Ising model on the ruby lattice, with J₁, J₂, J₃, J₄, J₆ and h

The infinite ruby lattice has sites (−1,−1), (2,−1), (1,1), (3,1), (−1,2), (1,3), repeated with periods (5,0) and (0,5), with metric R² = x² + xy + y². Each site has a spin σ = ±1, and H = Σ J σᵢσⱼ − Σ h σᵢ, counting each pair once, with couplings labelled by symmetry class.

class | R² | example | pairs per site
1 | 3 | (2,−1) to (1,1) | 1
2 | 4 | (1,1) to (3,1) | 1
3 | 7 | (4,−1) to (1,1) | 1
4 | 9 | (−2,1) to (1,1) | 1
6 | 13 | (1,1) to (4,2) | 2

Bound the ground-state energy per site, E₀, for (J₁, J₂, J₃, J₄, J₆, h) = (−5, 4, 1, 2, 3, 1), (6, −2, 3, 4, 3, 28) and (6, 1, 1, 2, −1, 5).

With spatial averages M = ⟨σ⟩ and C = ⟨σᵢσⱼ⟩, the energy per site is E = J₁C₁ + J₂C₂ + J₃C₃ + J₄C₄ + 2J₆C₆ − hM. An inequality that holds in every state of a small cluster can be averaged over all the cluster's symmetry images. That makes it a linear constraint on these moments in any configuration, periodic or not. Below, a, b, c, … are the values on a cluster's sites, in order, and brackets give the classes of their pairs. Each step adds a constraint that the last optimum violates, and minimizes E again. The steps were picked from a wider search, with the final certificate known.

For (−5, 4, 1, 2, 3, 1), E = −M − 5C₁ + 4C₂ + C₃ + 2C₄ + 6C₆. Term by term, E ≥ −19 at the moments (M, C₁, C₂, C₃, C₄, C₆) = (1, 1, −1, −1, −1, −1).
On the pair a (4,−1), b (1,1) [in class 3], L₁ = ⟨(1−a)(1−b)⟩ = 1 − 2M + C₃ ≥ 0. It was −2 at the last optimum; now linear programming gives E ≥ −18 at (0, 1, −1, −1, −1, −1).
On the triangle a (1,1), b (4,2), c (2,4) [bc in class 2; ab, ac in 6], ⟨(a+b+c)²⟩ = 3 + 2C₂ + 4C₆ ≥ 1, as the sum is odd, so L₂ = 1 + C₂ + 2C₆ ≥ 0. It was −2; now E ≥ −12 at (0, 1, −1, −1, −1, 0).
On (−2,1), (1,1), (−1,2) [ac, bc in 1; ab in 4], (a+b−c)² ≥ 1 gives L₃ = 1 − 2C₁ + C₄ ≥ 0. It was −2; now E ≥ −8 at (0, 1, −1, −1, 1, 0).
On (1,1), (3,1), (1,3) [all pairs in class 2], (a+b+c)² ≥ 1 gives L₄ = 1 + 3C₂ ≥ 0. It was −2; now E ≥ −22/3 at (0, 1, −1/3, −1, 1, −1/3).
On (2,−1), (3,1), (−1,2) [ab in 3; ac in 4; bc in 6], (a+b−c)² ≥ 1 gives L₅ = 1 + C₃ − C₄ − C₆ ≥ 0. It was −2/3; now E ≥ −7 at (1/3, 1, −1/3, −1/3, 1, −1/3).
The certificate is E + 7 = (1/2)L₁ + (13/4)L₂ + (5/2)L₃ + (1/4)L₄ + (1/2)L₅, in which no term is negative. From above, a search of periodic cells suggests σ = −1 only where x − y ≡ 0 mod 3 (18-site cell). Per cell 0 of 18, 12 of 18, 12 of 18, 0 of 18 and 24 of 36 pairs are antiparallel, which matches the optimum, so E₀ = −7.
Relative to the ordering energy (a uniformly random configuration’s energy minus this one’s), 7, the gap went 171%, 157%, 71%, 14%, 4.8%, 0, and dropping one constraint reopens it to 14% (L₁), 62% (L₂), 62% (L₃), 7.1% (L₄) or 4.8% (L₅). For general couplings the multipliers are h/2 on L₁, (2J₃ + 4J₆ − h)/4 on L₂, (2J₃ + 2J₄ − h)/2 on L₃, (4J₂ − 2J₃ − 4J₆ + h)/12 on L₄, (2J₃ − h)/2 on L₅ and h − J₁ − 2J₃ − 2J₄ on (1 − C₁). Varying h alone, the proof holds for 1 ≤ h ≤ 2.

For (6, −2, 3, 4, 3, 28), E = −28M + 6C₁ − 2C₂ + 3C₃ + 4C₄ + 6C₆. With L₁ to L₅, E ≥ −43 at (1, −1, 1, 1, −1, −1).
On (1,1), (4,2) [in class 6], L₆ = ⟨(1−a)(1−b)⟩ = 1 − 2M + C₆ ≥ 0. It was −2; now E ≥ −31 at (1, −1, 1, 1, −1, 1).
On (2,−1), (1,1) [in class 1], L₇ = ⟨(1−a)(1−b)⟩ = 1 − 2M + C₁ ≥ 0. It was −2; now E ≥ −21 at (0, −1, 1, −1, −1, −1).
On (1,−2), (−2,1), (1,1) [all pairs in class 4], (a+b+c)² ≥ 1 gives L₈ = 1 + 3C₄ ≥ 0. It was −2; now E ≥ −55/3 at (0, −1, 1, −1, −1/3, −1).
On the sites of L₅, (a+b+c)² ≥ 1 gives L₉ = 1 + C₃ + C₄ + C₆ ≥ 0. It was −4/3; now E ≥ −53/3 at (1/3, −1/3, 1, −1/3, −1/3, −1/3).
On a (2,−1), b (4,−1), c (1,1), d (3,1), e (−1,2), f (4,2), g (2,4), add these lines, whose means follow the arrows:
  −(a + b) − 2(c + d + e + f) → −10M
  ac + bd + ce + df → 4C₁
  cd − fg − 2ab → −2C₂
  2ae + bf → 3C₄
  cf + de → 2C₆
  eg − be → 0, in a further class 7, with R² = 19
Over 2⁷ states the least sum is −7, so L₁₀ = 7 − 10M + 4C₁ − 2C₂ + 3C₄ + 2C₆ ≥ 0. It was −4/3; now E ≥ −49/3 at (2/3, 1/3, 2/3, 1/3, −1/3, 1/3).
On a (1,−2), b (2,−1), c (4,−1), d (−2,1), e (1,1), f (3,1), g (−1,2), k (4,2), l (1,3), m (−1,4), o (2,4), add:
  −(b + g) − 2(f + l) − 3(k + o) − 4(a + d) − 5(c + m) − 6e → −36M
  be + eg + fk + lo → 4C₁
  −(bc + gm) → −2C₂
  ce + em + fo + kl → 4C₃
  2(ad + ae + de) + ck + mo → 8C₄
  2(ac + cl + dm + fm) + ek + eo → 10C₆
  bm + cg + co + km − 2(af + dl) → 0, in class 7
Over 2¹¹ states the least sum is −20, so L₁₁ = 10 − 18M + 2C₁ − C₂ + 2C₃ + 4C₄ + 5C₆ ≥ 0. It was −1; now E ≥ −177/11 at (3/11, −5/11, 7/11, −5/11, −1/11, −5/11).
On a (2,−1), b (1,1), c (3,1), d (−1,2) [ab, bd in 1; bc in 2; ac in 3; ad in 4; cd in 6], ⟨(a+b+c+d−1)²⟩ = 5 − 8M + 4C₁ + 2C₂ + 2C₃ + 2C₄ + 2C₆ ≥ 1, so L₁₂ = 2 − 4M + 2C₁ + C₂ + C₃ + C₄ + C₆ ≥ 0. It was −4/11; now E ≥ −241/15 at (1/3, −1/3, 11/15, −1/3, −1/15, −1/3).
The certificate is E + 241/15 = (34/15)L₁ + (38/15)L₆ + (26/15)L₇ + (13/15)L₁₀ + (1/3)L₁₁ + (1/15)L₁₂. Take σ = −1 only at (−6,−3), (−1,−3), (−6,−1), (−3,−1), (−1,−1), (7,−1), (1,1), (3,1), (1,3), (−6,4), (7,4), (−4,6), (1,6), (3,6), (−4,8), (1,8), with periods (15,0), (0,15) (54-site cell). Per cell 32 of 54, 4 of 54, 32 of 54, 28 of 54 and 64 of 108 pairs are antiparallel, and the moments are (11/27, −5/27, 23/27, −5/27, −1/27, −5/27), so −241/15 ≤ E₀ ≤ −433/27. The gap, (1/15)·(4/9) = 4/135, comes from L₁₂ = 4/9. The search did not close it.
Relative to the ordering energy, 433/27, the gap went 168%, 93%, 31%, 14%, 10%, 1.8%, 0.34%, 0.18%, and dropping one constraint widens it to 6.0% (L₁), 6.0% (L₆), 12% (L₇), 2.9% (L₁₀), 1.8% (L₁₁) or 0.34% (L₁₂). The simpler choice of σ = −1 only at (−1,−3), (−3,−1), (−1,−1), (1,1), (3,1), (1,3), with periods (10,0), (0,10) (24-site cell) has moments (1/2, 0, 1, 0, 0, 0), so the certificate's nonzero term is L₁₂ = 1, and it lies (1/15)·1 = 1/15 above the lower bound.

For (6, 1, 1, 2, −1, 5), E = −5M + 6C₁ + C₂ + C₃ + 2C₄ − 2C₆. With L₁ to L₁₂, E ≥ −28/3 at (0, −1, −1/3, −1/3, −1/3, 1).
On the sites of L₃, (a+b+c)² ≥ 1 gives L₁₃ = 1 + 2C₁ + C₄ ≥ 0. It was −4/3; now E ≥ −7 at (1/3, −1/3, −1/3, −1/3, −1/3, 1).
On the sites of L₂, (b+c−a)² ≥ 1 gives L₁₄ = 1 + C₂ − 2C₆ ≥ 0. It was −4/3; now E ≥ −23/4 at (1/4, −1/2, 0, −1/2, 0, 1/2).
On the rectangle a (2,−1), b (4,−1), c (1,1), d (3,1) [ac, bd in 1; ab, cd in 2; ad, bc in 3], ⟨(a+b+c+d−1)²⟩ = 5 − 8M + 4C₁ + 4C₂ + 4C₃ ≥ 1, so L₁₅ = 1 − 2M + C₁ + C₂ + C₃ ≥ 0. It was −1/2; now E ≥ −40/7 at (2/7, −3/7, 3/7, −3/7, −1/7, 5/7).
On a (3,−4), b (6,−4), c (1,−2), d (6,−2), e (−1,−1), f (2,−1), g (4,−1), k (7,−1), l (−2,1), m (1,1), o (3,1), p (6,1), r (−1,2), s (4,2), t (−1,4), u (2,4), add:
  −2(a + b + c + d + e + k + l + p + r + s + t + u) − 4(f + g + m + o) → −40M
  8(fm + go) + 7(cf + dg + mr + os) + 4(ce + dk + el + kp + lr + ps) → 68C₁
  −4(fg + mo) → −8C₂
  −4(fo + gm) → −8C₃
  3(cm + do + fr + gs) + 2(cl + dp + ef + er + gk + ks + lm + op) → 28C₄
  −2(ae + bk + lt + pu) − 6(cg + df + ms + or) → −32C₆
  2(am + bo + ft + gu) − 2(co + dm + fs + gr) → 0, in class 7
  2(ao + bm + fu + gt) − 4(cd + rs) → 0, in a further class 8′, with R² = 25
Over 2¹⁶ states the least sum is −56, so L₁₆ = 14 − 10M + 17C₁ − 2C₂ − 2C₃ + 7C₄ − 8C₆ ≥ 0. It was −20/7; now E ≥ −443/87 at (13/87, −1/3, 9/29, −59/87, −1/3, 19/29).
On the sites of L₁₆, add:
  −2(c + d + e + k + l + p + r + s) − 4(a + b + t + u) − 6(f + g + m + o) → −56M
  8(fm + go) + 7(cf + dg + mr + os) + 4(ce + dk + el + kp + lr + ps) → 68C₁
  2(ac + bd + rt + su) − 4(fg + mo) → 0, in class 2
  2(af + bg + mt + ou) − 4(fo + gm) → 0, in class 3
  3(cm + do + fr + gs) + 2(cl + dp + ef + er + gk + ks + lm + op) → 28C₄
  −2(ae + ag + bf + bk + lt + mu + ot + pu) − 6(cg + df + ms + or) → −40C₆
  4(am + bo + ft + gu) − 2(ad + bc + co + dm + fs + gr + ru + st) → 0, in class 7
  2(ao + bm + fu + gt) − 4(cd + rs) → 0, in class 8′
Over 2¹⁶ states the least sum is −64, so L₁₇ = 16 − 14M + 17C₁ + 7C₄ − 10C₆ ≥ 0. It was −56/87; now E ≥ −207/41 at (5/41, −23/41, 5/41, −13/41, 5/41, 23/41).
On a (1,−4), b (3,−4), c (−1,−3), d (4,−3), e (1,−2), f (−3,−1), g (−1,−1), k (2,−1), l (4,−1), m (−4,1), o (−2,1), p (1,1), r (3,1), s (−1,2), t (−4,3), u (1,3), v (−3,4), w (−1,4), add:
  −(a + b + c + d + f + l + m + r + t + u + v + w) − 2(e + g + k + o + p + s) → −24M
  5(eg + ek + go + kp + os + ps) + 3(ac + bd + fm + lr + tv + uw) → 48C₁
  ae + be + cg + dk + fg + kl + mo + ot + pr + pu + sv + sw − 2(ab + cf + dl + mt + ru + vw) → 0, in class 2
  ag + bk + ce + de + fo + gm + kr + lp + ov + pw + st + su → 12C₃
  2(eo + ep + gk + gs + ks + op) → 12C₄
  −2(ad + af + ak + bc + bg + bl + cm + co + dp + dr + ef + el + ft + gt + ku + lu + ms + mv + ow + pv + rs + rw + tw + uv) → −48C₆
Over 2¹⁸ states the least sum is −48, so L₁₈ = 4 − 2M + 4C₁ + C₃ + C₄ − 4C₆ ≥ 0. It was −38/41; now E ≥ −246/49 at (12/49, −3/7, −1/7, 3/49, −1/7, 3/7).
The certificate is E + 246/49 = (23/49)L₁₃ + (3/98)L₁₄ + (127/98)L₁₅ + (8/49)L₁₆ + (5/98)L₁₇ + (3/98)L₁₈. Take σ = −1 only at (−1,−1), (1,1), (2,4), (3,6), with periods (5,0), (−5,10) (12-site cell). Per cell 8 of 12, 8 of 12, 4 of 12, 8 of 12 and 8 of 24 pairs are antiparallel, and the moments are (1/3, −1/3, −1/3, 1/3, −1/3, 1/3), so −246/49 ≤ E₀ ≤ −5. The gap, (3/98)·(2/3) = 1/49, comes from L₁₈ = 2/3. The search did not close it.
Relative to the ordering energy, 5, the gap went 87%, 40%, 15%, 14%, 1.8%, 0.98%, 0.41%, and dropping one constraint widens it to 10% (L₁₃), 0.57% (L₁₄), 6.7% (L₁₅), 1.2% (L₁₆), 0.63% (L₁₇) or 0.98% (L₁₈). The simpler choice of σ = −1 only where y ≡ 2, 3 mod 5 (6-site cell) has moments (1/3, −1/3, −1/3, 1, −1/3, −1/3), so the certificate's nonzero terms are L₁₄ = 4/3, L₁₅ = 2/3, L₁₆ = 4, L₁₇ = 20/3 and L₁₈ = 4, and it lies (3/98)·(4/3) + (127/98)·(2/3) + (8/49)·4 + (5/98)·(20/3) + (3/98)·4 = 99/49 above the lower bound.

The searches whose results were kept took 4 s.